A relativistic kinetic energy with a linear potential in two dimensions

(a) A particle in two dimensions has H = √(p² + M²) + V with M = 2 and V = r/4 (ħ = c = 1). Enclose its lowest energy E₀.
(b) As in (a), with V = r/2.
(c) As in (a), with V = 4r.

Bounds are rounded outwards (lower ones down, upper ones up). Gaps and percentages come from the rounded numbers as printed.

(a) As e^(−t|p|) preserves positivity, Barta's |p| ≥ (|p|φ)/φ holds for φ > 0. On the Poisson kernel b(b² + r²)^(−3/2), and on its integral over b, |p| acts as −∂/∂b. By Cauchy–Schwarz, √(p² + M²) ≥ k|p| + M√(1 − k²) for 0 ≤ k ≤ 1.

φ = (4/9 + r²)^(−1/2) gives |p| ≥ (2/3)/(4/9 + r²). With k = 5/13 and U = V + (5/13)((2/3)/(4/9 + r²)),
  (9r² + 4)(U − 17/40) = 9r³/4 − 153r²/40 + r + 79/130 = (r − 1)²(9r/4 + 407/680) + (13/170)(r − 9/26)² ≥ 0
so E₀ ≥ 17/40 + 24/13 = 1181/520 > 2.271.

φ = (9/4 + r²)^(−3/2) gives |p| ≥ (3 − 2r²/3)/(9/4 + r²). With k = 5/13 and U = V + (5/13)((3 − 2r²/3)/(9/4 + r²)),
  (4r² + 9)(U − 251/500) = r³ − 14789r²/4875 + 9r/4 + 633/6500 = r(r − 31/20)² + (647/9750)(r − 6/5)² + 879r/130000 + 297/162500 ≥ 0
so E₀ ≥ 251/500 + 24/13 = 15263/6500 > 2.348.

Upper bound. The state ψ = e^(−a²r²/2) has ⟨H⟩ ≤ √(a² + 4) + √π/(8a), by concavity of the root. That is least near a = 0.781, and a = 3/4 gives E₀ ≤ √73/4 + √π/6 < 2.432.

So 2.348 ≤ E₀ ≤ 2.432, a gap of 20% of the height above M + min V (0.424). Numerically (uncertified) E₀ ≈ 2.4240. On the same scale the lower bounds 2.271 and 2.348 miss it by 36% and 18%, and the upper by 1.9%.

(b) φ = (1/4 + r²)^(−1/2) gives |p| ≥ (1/2)/(1/4 + r²). With k = 5/13 and U = V + (5/13)((1/2)/(1/4 + r²)),
  (4r² + 1)(U − 3/5) = 2r³ − 12r²/5 + r/2 + 11/65 = 2r(r − 3/4)² + (3/5)(r − 25/48)² + 323/49920 ≥ 0
so E₀ ≥ 3/5 + 24/13 = 159/65 > 2.446.

φ = (169/144 + r²)^(−3/2) gives |p| ≥ (13/6 − 12r²/13)/(169/144 + r²). With k = 5/13 and U = V + (5/13)((13/6 − 12r²/13)/(169/144 + r²)),
  (144r² + 169)(U − 120/169) = 72r³ − 25920r²/169 + 169r/2 = 72r(r − 180/169)² + 161209r/57122 ≥ 0
so E₀ ≥ 120/169 + 24/13 = 432/169 > 2.556.

Upper bound. The state ψ = e^(−a²r²/2) has ⟨H⟩ ≤ √(a² + 4) + √π/(4a), by concavity of the root. That is least near a = 0.997, and a = 1 gives E₀ ≤ √5 + √π/4 < 2.680.

So 2.556 ≤ E₀ ≤ 2.680, a gap of 19% of the height above M + min V (0.665). Numerically (uncertified) E₀ ≈ 2.6648. On the same scale the lower bounds 2.446 and 2.556 miss it by 33% and 16%, and the upper by 2.3%.

(c) φ = (1/16 + r²)^(−1/2) gives |p| ≥ (1/4)/(1/16 + r²). With k = 3/5 and U = V + (3/5)((1/4)/(1/16 + r²)),
  (16r² + 1)(U − 109/50) = 64r³ − 872r²/25 + 4r + 11/50 = 64r(r − 3/10)² + (88/25)(r − 1/4)² ≥ 0
so E₀ ≥ 109/50 + 8/5 = 189/50 = 3.78.

φ = (144/625 + r²)^(−3/2) gives |p| ≥ (24/25 − 25r²/12)/(144/625 + r²). With k = 3/5 and U = V + (3/5)((24/25 − 25r²/12)/(144/625 + r²)),
  (625r² + 144)(U − 5/2) = 2500r³ − 9375r²/4 + 576r = 2500r(r − 15/32)² + 6831r/256 ≥ 0
so E₀ ≥ 5/2 + 8/5 = 41/10 = 4.1.

Upper bound. The state ψ = e^(−a²r²/2) has ⟨H⟩ ≤ √(a² + 4) + 2√π/a, by concavity of the root. That is least near a = 2.19, and a = 2 gives E₀ ≤ 2√2 + √π < 4.61.

So 4.10 ≤ E₀ ≤ 4.61, a gap of 21% of the height above M + min V (2.47). Numerically (uncertified) E₀ ≈ 4.465. On the same scale the lower bounds 3.78 and 4.10 miss it by 28% and 15%, and the upper by 5.9%.